Ground-state bootstrap of a double well coupled to a harmonic mode

On the whole of ℝ², with ħ = 1, H = ½(p_x² + p_y²) + V and
  V = 0.25(x² − 2)² − 0.1x + 2(y − x/2)².
Bound the ground energy E₀ on both sides.

Bounds, including derived ones, are rounded outwards (lower ones down, upper ones up). Widths, growth factors and percentages come from the printed numbers, and keep two significant digits.

Expanded, V = 0.25x⁴ − 0.5x² − 2xy + 2y² − 0.1x + 1. The partial derivatives of V are
  V_x = x³ − x − 2y − 0.1
  V_y = −2x + 4y
Stationarity, ⟨[H, O]⟩ = 0, gives
  O = xp_x: ⟨p_x²⟩ = ⟨x⁴⟩ − ⟨x²⟩ − 2⟨xy⟩ − 0.1⟨x⟩
  O = yp_y: ⟨p_y²⟩ = −2⟨xy⟩ + 4⟨y²⟩
  O = p_x: ⟨x³⟩ − ⟨x⟩ − 2⟨y⟩ − 0.1 = 0
  O = p_y: −2⟨x⟩ + 4⟨y⟩ = 0
So E₀ = ⟨ε⟩, with ε = 0.75x⁴ − x² − 4xy + 4y² − 0.15x + 1.

Every state has ⟨O†O⟩ ≥ 0, and the ground state also has ⟨O†[H, O]⟩ ≥ 0, as O cannot lower its energy. For O = ∂_x + W, with a polynomial W, these are ⟨P⟩ ≥ 0 and ⟨N⟩ ≥ 0, where
  P = xV_x + W² − W_x, N = ½V_xx − 2WV_x + 0.5|∇W|², and likewise in the other variables.

From below:
  O = ∂_x − 0.2 + 0.6x − 0.8y + 0.1x²: P₁ = 1.01x⁴ + 0.12x³ − 0.16x²y − 0.68x² − 2.96xy + 0.64y² − 0.54x + 0.32y − 0.56
  O = ∂_y − 0.1 − 0.8x + 1.7y: P₂ = 0.64x² − 4.72xy + 6.89y² + 0.16x − 0.34y − 1.69
  ε − 0.5P₁ − 0.5P₂ = 0.245x⁴ − 0.06x³ + 0.08x²y − 0.98x² − 0.16xy + 0.235y² + 0.04x + 0.01y + 2.125
This equals 1 + vᵀGv, where the positive pivots of G's Gaussian elimination show that it is a sum of squares:
  v = (y, x², x, 1), G = [0.235, 0.04, −0.08, 0.005; 0.04, 0.245, −0.03, −0.51; −0.08, −0.03, 0.04, 0.02; 0.005, −0.51, 0.02, 1.125], pivots ≈ 0.24, 0.24, 0.012, 0.014
Hence E₀ ≥ 1.

From above:
  O = ∂_x + 0.591 + 0.748x − 0.856y − 0.203x² + 0.095x³: P₃ = 0.009025x⁶ − 0.03857x⁵ + 1.183329x⁴ − 0.16264x³y − 0.191398x³ + 0.347536x²y − 0.965442x² − 3.280576xy + 0.732736y² + 1.190136x − 1.011792y − 0.398719
  O = ∂_x + 1.4x − 0.288y + 0.035x² + 0.045x³: N₄ = −0.09x⁶ − 0.07x⁵ − 2.7008875x⁴ + 0.756x³y + 0.08845x³ + 0.14x²y + 4.49845x² + 5.024xy − 1.152y² + 0.378x − 0.0576y + 0.521472
  O = ∂_y + 0.479 + 0.088x + 1.97y − 0.131x² − 0.337x³: P₅ = 0.113569x⁶ + 0.088294x⁵ − 0.042151x⁴ − 1.32778x³y − 0.345902x³ − 0.51614x²y − 0.117754x² − 1.65328xy + 7.8809y² + 0.084304x + 1.88726y − 1.740559
  O = ∂_y − 0.42x + 1.97y − 0.028x² + 0.027x³: N₆ = 0.1112805x⁴ − 0.216x³y − 0.116536x³ + 0.224x²y − 1.712452x² + 11.24xy − 15.76y² + 0.02352x + 4.02865
  −ε − 0.003P₃ − 0.26N₄ − 0.13P₅ − 0.32N₆ − 0.06V_x + 0.03V_y = 0.008608955x⁶ + 0.00683749x⁵ − 0.081449367x⁴ + 0.04565932x³y − 0.000164026x³ − 0.042024408x²y + 0.396591986x² − 0.678271872xy + 0.316004792y² + 0.029663672x + 0.012667576y − 2.191281893
This equals −2.24 + vᵀGv:
  v = (x³, y, x², x, 1), G = [0.008608955, 0.02282966, 0.003418745, −0.045, −0.0076; 0.02282966, 0.316004792, −0.021012204, −0.339135936, 0.006333788; 0.003418745, −0.021012204, 0.008550633, 0.007517987, −0.016; −0.045, −0.339135936, 0.007517987, 0.428591986, 0.014831836; −0.0076, 0.006333788, −0.016, 0.014831836, 0.048718107], pivots ≈ 0.0086, 0.26, 0.0037, 0.0042, 0.0098
Hence E₀ ≤ 2.24.

Give weight 1 to x and weight 2 to y and each momentum. Both conditions, for all O up to a total weight, and stationarity, for products of two such O, form a semidefinite program in the moments. Its least and greatest ⟨H⟩ bound E₀, and its duals are checked exactly. The width between the bounds is relative to the zero-point energy, E₀ − min V ≈ 1.90.

constraints | free moments | lower | upper | width | seconds
⟨V⟩ with position moments only | 8 | −0.1427 | none | — | 0.01
weight 2, without ⟨O†[H, O]⟩ ≥ 0 | 6 | 1.16 | none | — | 0.01
weight 2 (6 operators) | 7 | 1.16 | 2.03 | 0.46 | 0.03
weight 3 (10 operators) | 15 | 1.698 | 1.99 | 0.15 | 0.05
weight 4 (20 operators) | 24 | 1.75589 | 1.7648 | 0.0047 | 0.2
weight 5 (30 operators) | 42 | 1.7562111 | 1.756256 | 2.4×10⁻⁵ | 0.5
weight 6 (50 operators) | 55 | 1.75622002 | 1.75622004 | 1.1×10⁻⁸ | 3

Trial states give E₀ ≤ 1.90 (Hartree product) and E₀ ≤ 1.75622003 (44 oscillator states a variable). The bootstrap's upper bound passes the first at weight 4.

With constraints left out at weight 4, each bound's distance from the opposite end of the best interval, [1.75622002, 1.75622003], grows by the factor in brackets:

restriction | lower | upper
momenta appear in no product | 1.659 (×290) | 2.02 (×31)
no O above weight 2 mixes variables | 1.7518 (×13) | 1.92 (×19)
⟨O†O⟩ only without momenta | 0.99 (×2300) | 1.95 (×23)
⟨O†O⟩ only to weight 3 | 1.7526 (×11) | 1.91 (×18)
no O of weight 4 acts on x | 1.704 (×160) | 1.99 (×27)

The same constraints bound other means. The further columns are uncertified.

mean of | certified at weight 4 | a loose optimum at weight 2, without ⟨O†[H, O]⟩ ≥ 0 | Hartree product state
x | [0.631, 0.704] | 0.024 | 1.12
y | [0.315, 0.352] | 0.012 | 0.56
x² | [1.319, 1.343] | 2.05 | 1.55
y² | [0.5224, 0.5297] | 0.69 | 0.56
xy | [0.575, 0.589] | 0.92 | 0.63
x⁴ | [3.184, 3.260] | 4.20 | 3.82
p_x² | [0.648, 0.672] | 0.31 | 0.90

The variance of x is at least 0.823, so the dipole sum rule makes its polarizability at least 4 × 0.823² ≥ 2.709. A Gaussian with variances 0.26 and 0.25, centred at (1.1, 0.57), gives E₀ ≤ 1.921, above the best upper bound by 8.7% of the zero-point energy. The harmonic approximation min V + ½Σω, with min V ≈ −0.143 and ω ≈ 1.59, 2.59, gives 1.947, which is provably too high.